The one-dimensional exponential model of [He–Be–H]³⁺

Four electrons on a continuous line repel by w(r) = exp(−r/2), in atomic units. Fixed nuclei of charges 2, 4 and 1 at x = −2.5, −0.5 and 2.5 attract each with v(x) = −2 exp(−|x + 2.5|/2) − 4 exp(−|x + 0.5|/2) − exp(−|x − 2.5|/2). E is the lowest singlet, and E′ the lowest triplet. Nuclear repulsion is not included.

Bounds, including those on v, orbital energies and Onsager's cost, are rounded outwards (lower ones down, upper ones up). Gaps and the percentage recovered come from the printed numbers.

Cutting the line at ±9 with Neumann conditions can only lower E, and v ≥ −0.138 outside. With one, two, three or four electrons out there, their repulsion dropped and the rest bounded as below, the energy is at least −9.084 − 0.138 = −9.222, −7.106 − 2 × 0.138 = −7.382, −3.899 − 3 × 0.138 = −4.313 or −4 × 0.138 = −0.552. So a lower bound for |x| < 9 holds on the whole line, up to −9.222.

At the nuclei, v(−2.5) = −2 − 4 exp(−1) − exp(−2.5) = −3.554, v(−0.5) = −2 exp(−1) − 4 − exp(−1.5) = −4.959 and v(2.5) = −2 exp(−2.5) − 4 exp(−1.5) − 1 = −2.057. Inside the cuts, orbitals 1 to 5 have energies of at least −3.899, −2.907, −2.194, −1.638, −1.174. Dropping w gives E ≥ −2 × 3.899 − 2 × 2.907 = −13.612.

Onsager: w is positive definite, so the four electrons with countercharges 1.2, 1.9 and 0.4 at −2.5, −0.5 and 2.5 have energy ≥ 0, self-terms included. In place of their repulsion, v becomes −0.8 exp(−|x + 2.5|/2) − 2.1 exp(−|x + 0.5|/2) − 0.6 exp(−|x − 2.5|/2), at a cost of ½(4 + 1.2² + 1.9² + 0.4²)w(0) + 2.28w(2) + 0.76w(3) + 0.48w(5) ≤ 5.653. The new levels inside the cuts give E ≥ −2 × 1.850 − 2 × 1.192 − 5.653 = −11.737, recovering 61% of w's effect (about 3.05).

A preliminary trial state gives E ≤ −10.55. Bazley's inequality w ≥ P[P(w + c)⁻¹P]⁻¹P − c holds for any projection P and shift c > 0. If P keeps the orbital products with energy under the cutoff −10.55 + 6c, all others stay at or above −10.55, and a finite matrix gives the bound. Projected singly, the pairs in the orbitals (1,1,2,2), even or odd under exchange, would trade means for harmonic means:
pair | number | ⟨w⟩ | 1/⟨1/(w + 0.1)⟩ − 0.1
(1,1) even | 1 | 0.709 | 0.658
(1,2) odd | 3 | 0.538 − 0.090 ≈ 0.448 | 0.403
(1,2) even | 1 | 0.538 + 0.090 ≈ 0.628 | 0.553
(2,2) even | 1 | 0.552 | 0.433
First order is about −13.612 + 0.709 + 3 × 0.448 + 0.628 + 0.552 ≈ −10.379. The cutoff −9.95 keeps 36 singlets and gives −10.585. The best trial state's main configurations in the first eight orbitals have these uncertified weights.
orbitals | energy | in that matrix's lowest state | in the best trial state
(1,1,2,2) | −2 × 3.899 − 2 × 2.907 = −13.612 | 0.8491 | 0.8411
(1,1,2,4) | −2 × 3.899 − 2.907 − 1.638 = −12.343 | 0.1014 | 0.1054
(1,2,2,3) | −3.899 − 2 × 2.907 − 2.194 = −11.907 | 0.0289 | 0.0310
(1,1,3,3) | −2 × 3.899 − 2 × 2.194 = −12.186 | 0.0135 | 0.0141
(1,1,2,3) | −2 × 3.899 − 2.907 − 2.194 = −12.899 | 0.0028 | 0.0030
(1,1,2,5) | −2 × 3.899 − 2.907 − 1.174 = −11.879 | 0.0022 | 0.0023
(1,1,4,4) | −2 × 3.899 − 2 × 1.638 = −11.074 | 0.0008 | 0.0009
all others | – | 0.0013 | 0.0022

Rayleigh–Ritz with walls at ±9 gives upper bounds, and gaps are relative to w's effect, 3.05.
c | cutoff | Neumann states | lower | upper | gap | time
0.1 | −9.95 | 36 | −10.585 | −10.557 | 0.92% | 50 ms
0.3 | −8.75 | 90 | −10.571 | −10.559 | 0.39% | 80 ms
0.7 | −6.35 | 440 | −10.5639 | −10.5601 | 0.12% | 0.21 s
1 | −4.55 | 1093 | −10.5624 | −10.5603 | 0.069% | 0.72 s
With fewer states, Neumann cuts at ±4 give −10.651 inside but only −10.808 outside, and walls there give −10.472. Neumann cuts at ±6 give −10.565 inside and −9.701 outside, and walls there give −10.559. Altogether −10.5624 ≤ E ≤ −10.5603.

The same method encloses the other state.
state | bound without w (inside the cuts) | main orbitals and weight | lower | upper | minus E
lowest triplet | −12.899 | (1,1,2,3), 74% | −10.2485 | −10.2467 | [0.3118, 0.3157]

Moving the three nuclei gives:
spacings | nuclear repulsion | that plus E | E′ − E
1, 2 | 8w(1) + 4w(2) + 2w(3) = 6.7700 | [−5.3862, −5.3836] | [0.4601, 0.4667]
1.5, 2.5 | 8w(1.5) + 4w(2.5) + 2w(4) = 5.1956 | [−6.1371, −6.1329] | [0.3718, 0.3796]
2, 3 | 8w(2) + 4w(3) + 2w(5) = 3.99973 | [−6.5627, −6.5605] | [0.3118, 0.3157]
2.5, 3.5 | 8w(2.5) + 4w(3.5) + 2w(6) = 3.0867 | [−6.7974, −6.7938] | [0.2605, 0.2692]
3.5, 4.5 | 8w(3.5) + 4w(4.5) + 2w(8) = 1.8484 | [−6.9729, −6.9674] | [0.1762, 0.1867]
The total falls at each step outwards.